Interstitial ordering on the pyrochlore lattice, with a hard core and V₃′

The infinite pyrochlore lattice has sites (0,0,0), (1,1,0), (1,0,1), (0,1,1), repeated with periods (2,2,0), (2,0,2) and (0,2,2), with metric R² = x² + y² + z². Each site has an occupation n = 0 or 1, and H = Σ V nᵢnⱼ, counting each pair once, with couplings labelled by symmetry class. No two particles may form a pair of class 1 or 2. The particles model guest atoms in the octahedral sites of a spinel framework, ignoring any lower symmetry of the host.

class | R² | example | pairs per site
1 | 2 | (0,0,0) to (1,1,0) | 3
2 | 6 | (0,0,0) to (2,−1,1) | 6
3′ | 8 | (0,0,0) to (2,2,0), a site at its midpoint | 3

Bound the least energy per site E₀ at each filling θ from 0 to close packing, for V₃′ = 1.

With spatial averages θ = ⟨n⟩ and P = ⟨nᵢnⱼ⟩, the energy per site is E = 3V₃′P₃′. An inequality that holds in every state of a small cluster can be averaged over all the cluster's symmetry images. That makes it a linear constraint on these moments in any configuration, periodic or not. Below, a, b, c, … are the values on a cluster's sites, in order, and brackets give the classes of their pairs. Coexisting domains of two structures attain the chord between their points (θ, E). Kanamori's method proves a chord to be E₀ by writing E minus the chord as a sum of nonnegative terms.

For V₃′ = 1, E = 3P₃′. A search of periodic cells suggests these structures, with moments (θ, P₃′):
I: the empty lattice; (0, 0); E = 0
II: particles only at (2,0,−2), (0,2,−2), (3,4,−1), (2,−2,0), (0,0,0), (5,1,0), (−2,2,0), (1,4,1), (0,−2,2), (−2,0,2), (−4,2,2), (2,1,3), (−1,4,3), (4,4,4), with periods (6,6,0), (6,0,6), (0,6,6) (108-site cell); (7/54, 0); E = 0
III: particles only at (5,1,0), (3,−2,1), (0,1,1), (2,3,1), (0,−1,3), with periods (2,0,2), (2,6,−4), (−2,6,4) (36-site cell); (5/36, 1/108); E = 1/36
IV: particles only where 3x + z ≡ 0 mod 6 (12-site cell); (1/6, 1/18); E = 1/6
V: particles only where x + y + z ≡ 0 mod 4 (4-site cell); (1/4, 1/4); E = 3/4

Chord I–II is exact, as E = 3P₃′ ≥ 0.
On the 25-site cluster a (2,0,−2), b (3,1,−2), c (0,2,−2), d (1,3,−2), e (0,−1,−1), f (−1,0,−1), g (3,0,−1), k (2,1,−1), l (1,2,−1), m (0,3,−1), o (−1,−1,0), p (0,0,0), r (1,1,0), s (2,2,0), t (3,3,0), u (2,−1,1), v (1,0,1), w (0,1,1), β (−1,2,1), γ (3,2,1), ζ (2,3,1), η (1,−1,2), κ (2,0,2), ξ (−1,1,2), π (0,2,2), add these lines, whose means follow the arrows:
  −(a + c + e + f + g + m + u + β + γ + ζ + κ + π) − 2(b + d + o + t + η + ξ) − 7(k + l + p + s + v + w) − 10r → −76θ
  4(kw + lv + ps) + 3(as + cs + ew + fv + gl + km + kζ + lγ + pκ + pπ + uw + vβ) + 2(br + dr + or + rt + rη + rξ) → 60P₃′
  ac + bd + bt + dt + eu + fβ + gγ + mζ + oη + oξ + ηξ + κπ − (ap + cp + ek + fl + gv + ku + lβ + mw + sκ + sπ + vγ + wζ) → 0, in a further class 3, with R² = 8
  ad + bc + bγ + dζ + eη + fξ + gt + mt + ou + oβ + ηπ + κξ − (af + au + ce + cβ + eg + fm + gκ + mπ + uγ + βζ + γπ + ζκ) → 0, in a further class 4, with R² = 10
  am + at + aγ + bm + bζ + cg + ct + cζ + dg + dγ + eβ + eκ + eξ + fu + fη + fπ + gζ + mγ + oκ + oπ + uξ + uπ + βη + βκ − 2(ao + be + bu + co + df + dβ + gη + mξ + tκ + tπ + γη + ζξ) → 0, in a further class 5, with R² = 14
Over 3,966 allowed states the least sum is −10, so L₁ = 5 − 38θ + 30P₃′ ≥ 0.
Chord II–III is not proved: E − (3θ − 15/38) = (3/38)L₁ + (12/19)P₃′ ≥ 0 falls 1/171 short, at moments (5/38, 0) for which no structure was found.
On the 7-site cluster a (2,1,−1), b (1,2,−1), c (0,0,0), d (1,1,0), e (2,2,0), f (1,0,1), g (0,1,1) [ab, ac, ad, ae, af, bc, bd, be, bg, cd, cf, cg, de, df, dg, ef, eg, fg excluded; ag, bf, ce in class 3′], the integer N = a+b+c+d+e+f+g has ⟨N⟩ = 7θ and ⟨N²⟩ = 7θ + 6P₃′, so (N−1)(N−2) ≥ 0 gives L₂ = 1 − 7θ + 3P₃′ ≥ 0.
On a cluster of 19 sites, optimized weights (not listed), checked on all 348 allowed states, give L₃ = 5 − 37θ + 24P₃′ ≥ 0.
Chord III–IV is not proved: E − (5θ − 13/19) = (3/19)L₂ + (2/19)L₃ ≥ 0 falls 1/57 short, at moments (3/19, 2/57) for which no structure was found.
Chord IV–V is exact, as E − (7θ − 1) = L₂ ≥ 0.
On (0,0,0), (2,2,0) [in class 3′], L₄ = ⟨b(1−a)⟩ = θ − P₃′ ≥ 0.
Also 1/4 − θ = (1/4)L₂ + (3/4)L₄, so V is close-packed.

A linear program at fixed θ also bounds E₀, starting from the range that the one-site moment leaves each term alone (Fréchet's inequalities). The table gives its bound at the θ of II, III, IV and V as larger clusters are admitted, and the worst gap there, relative to |E| = 3/4 of V.

θ | 7/54 | 5/36 | 1/6 | 1/4 | gap
each term alone (Fréchet) | 0 | 0 | 0 | 0 | 100%
plus L on ≤ 7 sites | 0 | 0 | 1/6 | 3/4 | 3.7%
plus L on ≤ 19 sites | 0 | 5/288 | 1/6 | 3/4 | 1.4%
plus L on ≤ 25 sites | 0 | 1/36 | 1/6 | 3/4 | 0

The searches whose results were kept took 0.9 s, with candidate clusters and inequalities already listed.